Deep tunnelling of CD₃ in methylcyclohexane

The CD₃ group of methylcyclohexane (SMILES CC1CCCCC1), in one puckered conformation, turns about its C–C bond. In cm⁻¹, on 2π-periodic functions,

H = −2.78 d²/dφ² + V, V = 1159(1 − cos 3φ)/2 + 6(1 − cos 6φ)/2.

V was fitted to MP2/def2-TZVP energies along a relaxed scan, and F = 2.78 comes from the reduced moment of inertia; the rounded numbers define H.

The ground state, of energy E₀, has period 2π/3. The lowest level whose state gains a phase exp(2πi/3) over that angle lies higher by δ. Bound δ without subtracting two energies. All claims are about this model, not about experiment.

Bounds on E₀, δ and the integrals M and R are rounded outwards (lower ones down, upper ones up), but the tabulated q± and ψ± to the nearest. Ratios, percentages and bounds on δ come from the printed numbers.

Put θ = 3φ, let ψ be the ground state, and write M = ∫ψ² dθ and R = ∫ψ⁻² dθ over one period. Write the other state as fψ, with f(θ + 2π) = exp(2πi/3)f(θ). Then δ = min 25.02∫ψ²|f′|²/∫ψ²|f|². Over any period f changes by √3|f|, so by Cauchy–Schwarz 3|f|² ≤ R∫ψ²|f′|², and δ ≥ 75.06/(MR). Since 4·6 < 1159, V rises all the way from θ = 0 to π, and ψ falls. Now try f = 1 + (exp(2πi/3) − 1)t, with t(θ) = R⁻¹∫₀^θ ψ⁻². It has |f|² = 1 − 3t(1 − t), and ψ²t ≤ θ/R up to π, so ∫ψ²|f|² ≥ M − 3π²/R and δ ≤ 75.06/(MR − 3π²).

A rough E₀ is enough. With c = cos θ, exp(3.3c) has local energy 313.0322 − 496.934c + 266.4678c² ≥ 81.3, which is Barta's lower bound. The state cos^12(θ/2) has ⟨c⟩ = 12/13 and energy 25.02·12²/92 + 1159/26 + 6·25/(13·14) ≈ 39.16 + 44.58 + 0.82. So 81.3 ≤ E₀ ≤ 84.6.

Start at the barrier top with ψ = 1, ψ′ = 0, and follow ψ″ = qψ, q = (V − E₀)/25.02, into the well. By Sturm's comparison a larger q makes ψ larger. On 4 steps of 45°, use q₊ = (max V − 81.3)/25.02 or q₋ = (min V − 84.6)/25.02, with values of ψ± at each step's end:

θ | V | q₋ | q₊ | ψ₋ | ψ₊
180° to 135° | 1159.0 to 992.3 | 36.28 | 43.07 | 56.7 | 86.6
135° to 90° | 992.3 to 585.5 | 20.02 | 36.41 | 2230 | 10300
90° to 45° | 585.5 to 172.7 | 3.522 | 20.15 | 16100 | 412000
45° to 0° | 172.7 to 0.0 | −3.381 | 3.654 | held | 3030000

The first entries are cosh(6.023π/4) and cosh(6.563π/4). ψ₋ is held constant from the step on which it would turn down, since the true ψ keeps rising. Integrating exactly, M ≤ 2∫ψ₊² ≤ 4.24×10¹² and R ≤ 2∫ψ₋⁻² ≤ 0.333, which already proves δ ≥ 5.31×10⁻¹¹ cm⁻¹. The table refines the steps, and its starred rows use 84.334 ≤ E₀ ≤ 84.337, from 13 plane waves and a Schur complement.

steps | M | R | δ | upper/lower | time
4 | [5.30×10⁸, 4.24×10¹²] | [0.304, 0.333] | [5.31×10⁻¹¹, 4.66×10⁻⁷] | 8800 | 1 ms
20 | [3.49×10¹⁰, 2.18×10¹¹] | [0.3049, 0.3067] | [1.12×10⁻⁹, 7.06×10⁻⁹] | 6.3 | 2 ms
100 | [7.11×10¹⁰, 1.11×10¹¹] | [0.30512, 0.30580] | [2.21×10⁻⁹, 3.46×10⁻⁹] | 1.57 | 6 ms
500 | [8.17×10¹⁰, 9.60×10¹⁰] | [0.30518, 0.30570] | [2.55×10⁻⁹, 3.02×10⁻⁹] | 1.18 | 40 ms
2500 | [8.40×10¹⁰, 9.34×10¹⁰] | [0.30520, 0.30569] | [2.62×10⁻⁹, 2.93×10⁻⁹] | 1.12 | 200 ms
2500* | [8.46×10¹⁰, 8.59×10¹⁰] | [0.3056367, 0.3056451] | [2.858×10⁻⁹, 2.903×10⁻⁹] | 1.016 | 200 ms
20000* | [8.521×10¹⁰, 8.537×10¹⁰] | [0.3056401, 0.3056417] | [2.8766×10⁻⁹, 2.8821×10⁻⁹] | 1.0019 | 1.5 s

At 2500 steps the rough E₀ accounts for 86% of ln(upper/lower). In the end E₀ is known to 0.003 cm⁻¹ and δ to 5.5×10⁻¹², or 0.19% of itself; subtraction would need both levels to 14 digits (uncertified, it gives 2.8793×10⁻⁹). Half a tunnelling period of the CD₃ group in methylcyclohexane is about 0.0058 s. Mathieu's deep-well formula 150.12·√(2/π)·s^(3/4)·exp(−4√s), with s = 1159/25.02 ≈ 46.3229 and the term 6(1 − cos 6φ)/2 ignored, gives 3.19×10⁻⁹, or 1.11 times the lower bound.

Gaps and ratios use the printed bounds unless stated. Intermediate decimals and uncertified values are each rounded from full precision. The final bounds are the row with 20000 steps, and the worked staircase is the first row.